Eight pairs in 24 levels of a triaxial oscillator, with a coupling of finite range in energy

A grain has 24 twofold levels at ε₁, …, ε₂₄ = 0, 1.2, 2.4, 3.6, 3.6, 4.8, 6.1, 7.3, 8.5, 9.7, 12.1, 13.3, 13.3, 14.5, 15.7, 15.7, 16.9, 16.9, 18.2, 19.4, 19.4, 20.6, 21.8, 23. With b_i† creating a pair in level i and n_i = b_i†b_i = 0 or 1, H = Σ 2ε_i n_i − Σ G_ij b_i†b_j, where G_ij = 0.6 for |i − j| ≤ 3 and 0 beyond. Bound the lowest energy E of 16 electrons that are all paired (735,471 states).

Bounds are rounded outwards (lower ones down, upper ones up). Gaps come from the printed numbers.

The best single filling of eight levels gives E ≤ 58 − 4.8 = 53.2. Second-order perturbation theory lowers that by 0.6²/2.4 + 0.6²/4.8 + 0.6²/4.8 + 0.6²/7.2 + … (6 terms) ≈ 0.436, to 52.764, which the bounds below show to be over E. ⟨H⟩ is linear in the positive matrix P_ij = ⟨b_i†b_j⟩ of trace 8, and a single pair's energies are ≥ −0.96, 1.68, 4.05, 6.09, …, so E ≥ 8·(−0.96) = −7.68. Yang's cap of 8·17/24 = 17/3 on P's eigenvalues gives E ≥ (17/3)·(−0.96) + (7/3)·1.68 ≥ −1.52.

Projected BCS gives E ≤ 52.579, a gain of 0.621 on the single filling, and gaps are shares of that. Minimizing ⟨H⟩ under more and more conditions that every state obeys (⪰ 0 marks a Gram matrix) gives lower bounds:
(1) P ⪰ 0, ⟨n_i⟩ ≤ 1 and Σ⟨n_i⟩ = 8 (300 moments, 90 ms): E ≥ 30.535, gap 3550%. This optimum has |P(1,2)| = 1.00, above √((1 − ⟨n₁⟩)(1 − ⟨n₂⟩)) = √((1 − 1.00)(1 − 1.00)), which (2) forbids.
(2) Holes, ⟨b_i b_j†⟩ ⪰ 0 (300 moments, 0.1 s): E ≥ 52.473, gap 17%.
(3) Positive density matrices for all 276 sets of two levels (576 moments, 0.8 s): E ≥ 52.473, no gain to these digits.
(4) ⟨n_i n_j⟩ ⪰ 0 and Σ_j ⟨n_i n_j⟩ = 8⟨n_i⟩ (576 moments, 1 s): E ≥ 52.534, gap 7.2%.
(5) The 48 matrices ⟨m b_i†b_j + (1 − m) b_j b_i†⟩ ⪰ 0, with m = n_k or 1 − n_k and i, j ≠ k (576 moments, 2 s): E ≥ 52.534, no gain to these digits.
At (5), dropping (2) gives 52.534, (3) gives 52.473 and (4) gives 52.526.

Some of the moments at some of these optima (uncertified), beside the trial states':
optimum | (1) | (2) | (4) | projected BCS
⟨n₁⟩ | 1.00 | 1.00 | 1.00 | 1.00
⟨n₅⟩ | 1.00 | 1.00 | 1.00 | 1.00
⟨n₆⟩ | 1.00 | 0.98 | 0.98 | 0.99
⟨n₇⟩ | 1.00 | 0.93 | 0.95 | 0.95
⟨n₈⟩ | 0.80 | 0.81 | 0.86 | 0.86
⟨n₉⟩ | 0.16 | 0.18 | 0.14 | 0.15
⟨n₁₀⟩ | 0.04 | 0.07 | 0.05 | 0.04
⟨n₁₁⟩ | 0.01 | 0.01 | 0.01 | 0.01
⟨n₁₂⟩ | 0.0008 | 0.002 | 0.001 | 0.001
P(8,1) | 0.89 | 0.0007 | 0.0005 | 0.0005
P(8,7) | 0.89 | 0.11 | 0.08 | 0.08
P(8,9) | 0.35 | 0.35 | 0.28 | 0.29
P(8,10) | 0.18 | 0.22 | 0.17 | 0.16
P's top eigenvalue | 8.00 | 1.28 | 1.20 | 1.19

So E is 52.534 to 52.579, with the lower bound from step (4), whose own certificate isn't printed. Other sectors are bounded by separate runs of step (5) and of the trial states. With levels 8 and 9 blocked by single electrons (energy 7.3 + 8.5) and seven pairs in the rest, the total is 54.948 to 54.949. Breaking that pair changes the energy by 2.369 to 2.415, against 1.2 without interaction. With levels 7 and 9 blocked by single electrons (energy 6.1 + 8.5) and seven pairs in the rest, the total is 56.075 to 56.076. Breaking that pair changes the energy by 3.496 to 3.542, against 2.4 without interaction.